Boundary terms in a cluster bound for the Hubbard model on the two-leg ladder at n = 1

Spin-½ electrons move on an infinite one-dimensional lattice with sites A and B in each cell. Each cell's bonds, with the far end's cell offset in brackets, are of two types:
  α (legs): A–A(1), B–B(1)
  β (rungs): A–B
Each site has three bonds.

  H = −Σ_bonds t T_ij + Σ_sites (U/2) q_i²,

with T_ij = Σ_σ (c†_iσ c_jσ + h.c.) and q_i = n_i − 1. Here t = 1 and U = 4. There is n = 1 electron per site, and e is the ground-state energy per site.

Take the cluster A0 B0 A1 B1 A2, with sites numbered 1 to 5 in that order. Sites are named by position, so B1 is site B of cell 1. Which equalities between the means of equivalent operators raise its lower bound on e most, once the weights of H's own terms are optimized?

Bounds are rounded outwards (lower ones down, upper ones up). Gaps and percentages come from the printed numbers.

Averaging a ground state over the lattice's symmetries keeps its energy and gives equivalent terms equal means. All sites are equivalent. So if a cluster operator h has the same total coefficient, for each type of term, as one cell of H, then 2e = ⟨h⟩, which is at least the lowest level λ of h over all sectors of particle number and Sᶻ. Particle–hole symmetry makes a chemical potential unnecessary. A cluster's means refer to the lowest state of h, or to a mixture if there are several. The cluster has the bonds α 13 24 35, β 12 34. Equal weights give
  h = −(2/3)(T_13 + T_24 + T_35) − 0.5(T_12 + T_34) + 0.8(q_1² + q_2² + q_3² + q_4² + q_5²),
and e ≥ −1.0361. The largest sector has 100 states. Some of the means that should agree are (uncertified)
  q_1² 0.188, q_2² 0.270, q_3² 0.312, q_4² 0.240, q_5² 0.236;
  T_13 0.868, T_24 1.421, T_35 1.480;
  T_12 0.683, T_34 0.430.
The optimized weights round to
  h = −1.03 T_13 − 0.29 T_24 − 0.68 T_35 − 0.34 T_12 − 0.66 T_34 + 0.59 q_1² + 0.43 q_2² + 2.7 q_3² + 0.13 q_4² + 0.15 q_5².
With 0, 1, 2, … electrons the lowest levels are about 4.00, 0.63, −0.96, −1.46, −1.73, −1.867, −1.73, −1.46, −0.96, 0.63, 4.00. The proved minimum gives e ≥ −1.8667/2 ≥ −0.9334.

Upper bounds come from trial states. Uncorrelated sites, filled at random so as to minimize just the on-site terms, have energy 0. A Hartree–Fock state in a doubled cell (local spins up to 0.37, hardly any net spin) gives e ≤ −0.6321. Matrix-product states of bond dimension 16, 40 and 100 give e ≤ −0.6839, −0.7036 and −0.7074. A gap is the distance from a lower bound to −0.7074, relative to the energy 0.7074 gained over the uncorrelated sites.

If operators F and G are equivalent in the lattice, a multiple of F − G may be added to h, and the best one forces ⟨F⟩ = ⟨G⟩. We write S_i for the spin at i, X_ij = Σ_σ (c†_iσ c_jσ + h.c.)(n_i,−σ − ½), S_ij = ½ c†_i σ c_j + h.c. (σ being the Pauli matrices) and R_kij = c†_k↑ c†_k↓ (c_i↓ c_j↑ + c_j↓ c_i↑) + h.c. For the five types of operator whose means disagree most, among simple ones on up to three orbitals, imposing just the most violated relation gives
  X_41 − X_54, with mean 0.191: e ≥ −0.9104;
  S_2·S_14 − S_3·S_45, with mean 0.158: e ≥ −0.9261;
  q_5² T_34 − q_4² T_12, with mean 0.105: e ≥ −0.9215;
  S_1·S_45 − S_5·S_14, with mean 0.075: e ≥ −0.9244;
  q_4² T_35 − q_4² T_13, with mean 0.074: e ≥ −0.9279.
Each step below makes such trials and keeps the best, reoptimizing all coefficients. An arrow is a translation, and ~ another symmetry.
step | F | G | their sites | ⟨F⟩, ⟨G⟩ before | both after | lower bound | its rise as a share of the starting gap
1 | X_41 | X_54 | B1 A0 ~ A2 B1 | 0.192, 0.001 | 0.121 | −0.9104 | 10%
2 | X_14 | X_45 | A0 B1 ~ B1 A2 | 0.156, −0.081 | 0.065 | −0.9028 | 3.4%
3 | S_2·S_14 | S_3·S_14 | B0 A0 B1 ~ A1 A0 B1 | −0.090, −0.186 | −0.155 | −0.8977 | 2.3%
4 | S_2·S_45 | S_5·S_23 | B0 B1 A2 ~ A2 B0 A1 | 0.372, 0.323 | 0.338 | −0.8961 | 0.7%
5 | R_214 | R_314 | B0 A0 B1 ~ A1 A0 B1 | 0.156, 0.134 | 0.138 | −0.8951 | 0.4%
6 | S_3·S_4 | S_1·S_2 | A1 B1 → A0 B0 | −0.097, −0.121 | −0.105 | −0.8944 | 0.3%
7 | X_14 | X_54 | A0 B1 ~ A2 B1 | 0.062, 0.034 | 0.049 | −0.8936 | 0.4%
8 | S_4·S_23 | S_2·S_14 | B1 B0 A1 ~ B0 A0 B1 | −0.134, −0.158 | −0.150 | −0.8926 | 0.4%
9 | S_1·S_23 | S_3·S_45 | A0 B0 A1 → A1 B1 A2 | −0.146, −0.166 | −0.157 | −0.8921 | 0.2%

Optimizing the weights of H's terms imposes 7 relations and gives −0.9334. Whole families, with P_ij = c†_i↑ c†_i↓ c_j↓ c_j↑ + h.c. and Y_ij = Σ_σ (c†_iσ c_jσ + h.c.)(n_i,−σ − n_j,−σ)², add to that:
family | more relations | lower bound | share of that gap closed
+ q_k² S_i·S_j | 17 | −0.8971 | 16%
+ X_ij | 6 | −0.8976 | 16%
+ q_k² T_ij | 11 | −0.9047 | 13%
+ S_k·S_ij | 6 | −0.9091 | 11%
+ R_kij | 6 | −0.9094 | 11%
+ S_i·S_j | 5 | −0.9120 | 9.5%
+ P_ij | 5 | −0.9130 | 9.0%
+ q_i q_j | 5 | −0.9151 | 8.1%
+ q_k T_ij | 6 | −0.9157 | 7.8%
+ q_i² q_j² | 5 | −0.9263 | 3.1%
+ Y_ij | 3 | −0.9282 | 2.3%
+ the families on up to two orbitals together | 29 | −0.8921 | 18%
+ the families on up to three orbitals together | 75 | −0.8870 | 21%
The first eight families' largest mismatches at the optimized weights are q_2² S_4·S_5 −0.007 against q_5² S_2·S_3 −0.052; X_41 0.192 against X_54 0.001; q_5² T_34 0.175 against q_4² T_12 0.070; S_2·S_14 −0.087 against S_3·S_45 −0.245; R_423 0.190 against R_314 0.135; S_1·S_4 0.123 against S_2·S_3 0.050; P_23 −0.006 against P_14 −0.059; q_2 q_3 −0.006 against q_1 q_4 −0.059.
The last row took 6 s from a warm start, and the nine chosen relations reach 89% of its gain over their starting point.

The gap 0.1796 of the best bound splits among the terms of H by the difference of their uncertified means:
term | coefficient per site | mean in the bound | in the best trial state | part of the gap
q_i² | 2 | 0.2819 | 0.2200 | −0.1238
T_ij on α bonds | −1 | 1.1340 | 0.8366 | 0.2974
T_ij on β bonds | −0.5 | 0.6336 | 0.6216 | 0.0060

Result: −0.8870 ≤ e ≤ −0.7074, a gap of 25%. The lower bound comes from adding the families on up to three orbitals together, by a separate certificate that is not shown. The best mean-field energy found, −0.6321, is too high by 0.0753 to 0.2549.